From D towards DQG, one inequality at a time: malonaldehyde enol (C₃H₄O₂), (8e, 8o)

The model geometry is planar Cs, with these bond lengths in Å: C1–O1 1.31; C1–C2 1.36; C2–C3 1.43; C3–O2 1.23; O1–H1 1.00; C1–H2 1.09; C2–H3 1.07; C3–H4 1.10. Angles: O1–C1–C2 124°, C3–C2–C1 120°, O2–C3–C2 124°, H2–C1–C2 122°, H3–C2–C1 121°, H1–O1–C1 107°, H4–C3–C2 116°. Dihedrals: O1–C1–C2–C3 0°, O2–C3–C2–C1 0°, H1–O1–C1–C2 0°. H is the Coulomb Hamiltonian of 8 electrons in the 8 natural orbitals of a ¹A′ CASSCF/cc-pVDZ solution, with 15 inner orbitals (14 a′, 1 a″) kept full. This finite model is defined by its integrals in double precision, and its lower bounds say nothing about the continuum.

Orbitals (Cs labels; main atomic weights):
1 (a′): σ(C1–O1); O1 2p 58%, C1 2p 21%
2 (a′): σ(C1–H2); C1 2p 43%, H2 1s 42%
3 (a″): π(C–C, C–O); C2 2p 38%, C3 2p 27%, O2 2p 18%
4 (a″): π(C1–C2, C3–O2); O2 2p 50%, C2 2p 20%
5 (a″): π*(C1–C2, C3–O2); C3 2p 33%, C1 2p 32%, O2 2p 22%
6 (a″): π*(C–C, C–O); C2 2p 34%, C3 2p 26%, C1 2p 25%
7 (a′): σ*(C1–H2); H2 1s 45%, C1 2s 27%
8 (a′): σ*(C1–O1); C1 2p 46%, O1 2p 22%

The determinant Φ with occupations |22220000⟩ lies at −265.6510 hartree. E is H's lowest singlet eigenvalue, in millihartree (mEh) from there, and −E will be called the correlation energy. Starting from the D lower bound, how much does each short violated inequality of type Q or G buy?

Energy bounds are rounded outwards (lower ones down, upper ones up). The gaps and percentages that follow come from the printed numbers.

⟨H⟩ is linear in the one- and two-electron density matrices (the moments), so its minimum under conditions that every state obeys is a lower bound, here certified in interval arithmetic. The minimizing moments are called the optimum. With annihilators a, occupations n = a†a and their total N, ⟨B†B⟩ ≥ 0 for any linear combination B of monomials aa (D), a†a† (Q) or a†a (G). The moments are spin-invariant, and obey the sum rules ⟨X(N − 8)⟩ = ⟨XS_z⟩ = 0 for X = 1 or a†a.

Full CI (900 ¹A′ functions) gives a state Ψ with the leading weights |22220000⟩ 0.920, |22111100⟩ 0.023, |22202000⟩ 0.021, |22022000⟩ 0.0057, |20220020⟩ 0.0054, |22200200⟩ 0.0043 and occupations 1.984, 1.980, 1.952, 1.920, 0.083, 0.046, 0.020, 0.016. Ψ proves E ≤ −94.28 and is numerically exact, so a lower bound's gap to that is its own slack. D gives E ≥ −4186.8, a gap of 4341% of the correlation energy, and DQG gives E ≥ −101.69 (7.9%, in 0.4 s). Each step below finds a few monomials that expose a violation in the last optimum, imposes the condition on all their combinations (a small block of its matrix), and minimizes again. Progress is given as a share of the way from D to DQG. Moments are uncertified, and those of the D optimum include the occupations 2.442, 1.316, 1.642, 2.207, 0.126, 0.026, 0.231, 0.011.

Step 1. The optimum violates G on orbitals 1 [σ(C1–O1)] and 4 [π(C1–C2, C3–O2)]. For B = a†₁↑a₄↓, B†B = (1−n₁↑)n₄↓ = n₄↓ − n₁↑n₄↓ has the mean 0.007 in Ψ, but −1.543 in that optimum. Then E ≥ −4085.2, up by 101.6, and 2.5% of the way.

Step 2. The optimum violates G on orbitals 1 [σ(C1–O1)], 2 [σ(C1–H2)], 3 [π(C–C, C–O)] and 4 [π(C1–C2, C3–O2)]. Take B₁ = a†₄↑a₁↓ and B₂ = a†₃↑a₂↓.
rounded mean of | Ψ | after step 1
B₁†B₁ = n₁↓(1−n₄↑) = n₁↓ − n₁↓n₄↑ | 0.039 | −0.386
B₂†B₂ = n₂↓(1−n₃↑) = n₂↓ − n₂↓n₃↑ | 0.023 | −0.477
B₁†B₂ = a†₁↓a₄↑a†₃↑a₂↓ = −a†₁↓a†₃↑a₄↑a₂↓ | 0.000 | −2.093
The last column's −0.477 for B₂ is already impossible, and the cross term makes it worse. For B = B₁ + B₂, ⟨B†B⟩ = −0.386 − 0.477 − 2×2.093 = −5.049, against 0.062 in Ψ. Then E ≥ −3711.0, up by 374.2, and 12% of the way.

Step 3. The optimum violates G on orbitals 1 [σ(C1–O1)] and 3 [π(C–C, C–O)]. For B = a†₁↑a₃↓, B†B = (1−n₁↑)n₃↓ = n₃↓ − n₁↑n₃↓ has the mean 0.008 in Ψ, but −1.602 in that optimum. Then E ≥ −3676.3, up by 34.7, and 12% of the way.

Step 4. The optimum violates G on orbitals 2 [σ(C1–H2)] and 4 [π(C1–C2, C3–O2)]. For B = a†₂↑a₄↓, B†B = (1−n₂↑)n₄↓ = n₄↓ − n₂↑n₄↓ has the mean 0.009 in Ψ, but −2.727 in that optimum. Then E ≥ −3038.3, up by 638.0, and 28% of the way.

Step 5. The optimum violates G on orbitals 1 [σ(C1–O1)], 2 [σ(C1–H2)], 4 [π(C1–C2, C3–O2)] and 5 [π*(C1–C2, C3–O2)]. Take B₁ = a†₄↑a₁↓ and B₂ = a†₅↑a₂↓.
rounded mean of | Ψ | after step 4
B₁†B₁ = n₁↓(1−n₄↑) = n₁↓ − n₁↓n₄↑ | 0.039 | 0.000
B₂†B₂ = n₂↓(1−n₅↑) = n₂↓ − n₂↓n₅↑ | 0.950 | −0.081
B₁†B₂ = a†₁↓a₄↑a†₅↑a₂↓ = −a†₁↓a†₅↑a₄↑a₂↓ | 0.000 | 1.154
The last column's −0.081 for B₂ is already impossible, and the cross term makes it worse. For B = B₁ − B₂, ⟨B†B⟩ = 0.000 − 0.081 − 2×1.154 = −2.389, against 0.989 in Ψ. Then E ≥ −2956.2, up by 82.1, and 30% of the way.

Step 6. The optimum violates Q on orbital 2 [σ(C1–H2)]. For B = a†₂↑a†₂↓, B†B = (1−n₂↑)(1−n₂↓) = 1 − n₂↑ − n₂↓ + n₂↑n₂↓ has the mean 0.008 in Ψ, but −0.919 in that optimum. Then E ≥ −2883.8, up by 72.4, and 32% of the way.

Step 7. The optimum violates G on orbitals 1 [σ(C1–O1)] and 5 [π*(C1–C2, C3–O2)]. For B = a†₁↑a₅↓, B†B = (1−n₁↑)n₅↓ = n₅↓ − n₁↑n₅↓ has the mean 0.001 in Ψ, but −0.889 in that optimum. Then E ≥ −2747.2, up by 136.6, and 35% of the way.

Step 8. The optimum violates Q on orbitals 3 [π(C–C, C–O)] and 4 [π(C1–C2, C3–O2)]. Take B₁ = a†₃↑a†₃↓ and B₂ = a†₄↑a†₄↓.
rounded mean of | Ψ | after step 7
B₁†B₁ = (1−n₃↑)(1−n₃↓) = 1 − n₃↑ − n₃↓ + n₃↑n₃↓ | 0.011 | −0.012
B₂†B₂ = (1−n₄↑)(1−n₄↓) = 1 − n₄↑ − n₄↓ + n₄↑n₄↓ | 0.027 | −0.186
B₁†B₂ = a₃↓a₃↑a†₄↑a†₄↓ = a†₄↑a†₄↓a₃↓a₃↑ | 0.015 | −0.648
The last column's −0.186 for B₂ is already impossible, and the cross term makes it worse. For B = B₁ + B₂, ⟨B†B⟩ = −0.012 − 0.186 − 2×0.648 = −1.494, against 0.068 in Ψ. Then E ≥ −2628.4, up by 118.8, and 38% of the way.

Step 9. The optimum violates G on orbitals 1 [σ(C1–O1)] and 2 [σ(C1–H2)]. Take B₁ = a†₂↑a₂↓ and B₂ = a†₂↑a₁↓.
rounded mean of | Ψ | after step 8
B₁†B₁ = (1−n₂↑)n₂↓ = n₂↓ − n₂↑n₂↓ | 0.002 | 0.055
B₂†B₂ = n₁↓(1−n₂↑) = n₁↓ − n₁↓n₂↑ | 0.009 | −0.162
B₁†B₂ = (1 − n₂↑)a†₂↓a₁↓ | −0.001 | 0.977
The last column's −0.162 for B₂ is already impossible, and the cross term makes it worse. For B = B₁ − B₂, ⟨B†B⟩ = 0.055 − 0.162 − 2×0.977 = −2.061, against 0.013 in Ψ. Then E ≥ −2599.0, up by 29.4, and 39% of the way.

Step 10. The optimum violates G on orbitals 1 [σ(C1–O1)] and 6 [π*(C–C, C–O)]. For B = a†₁↑a₆↓, B†B = (1−n₁↑)n₆↓ = n₆↓ − n₁↑n₆↓ has the rounded mean 0.000 in Ψ, but −0.825 in that optimum. Then E ≥ −2491.4, up by 107.6, and 42% of the way.

Some later steps, taken in the same way:
step | type | the block's lowest eigenvalue | E ≥ | of the way | gap over −E
15 | Q | −0.49 | −2160.9 | 50% | 2192%
20 | G | −0.47 | −2050.3 | 52% | 2075%
30 | Q | −0.36 | −1779.8 | 59% | 1788%
40 | Q | −0.32 | −1573.6 | 64% | 1569%

At step 10, withdrawing the block of step 1, 2, 3, 4, 5, 6, 7, 8, 9 or 10 would cost under 0.1, 124.9, 342.8, under 0.1, 68.5, 274.8, 203.8, 220.9, 100.7 or 107.6 mEh. After step 40, the whole matrices still have an eigenvalue of −1.2 in Q and −3.7 in G.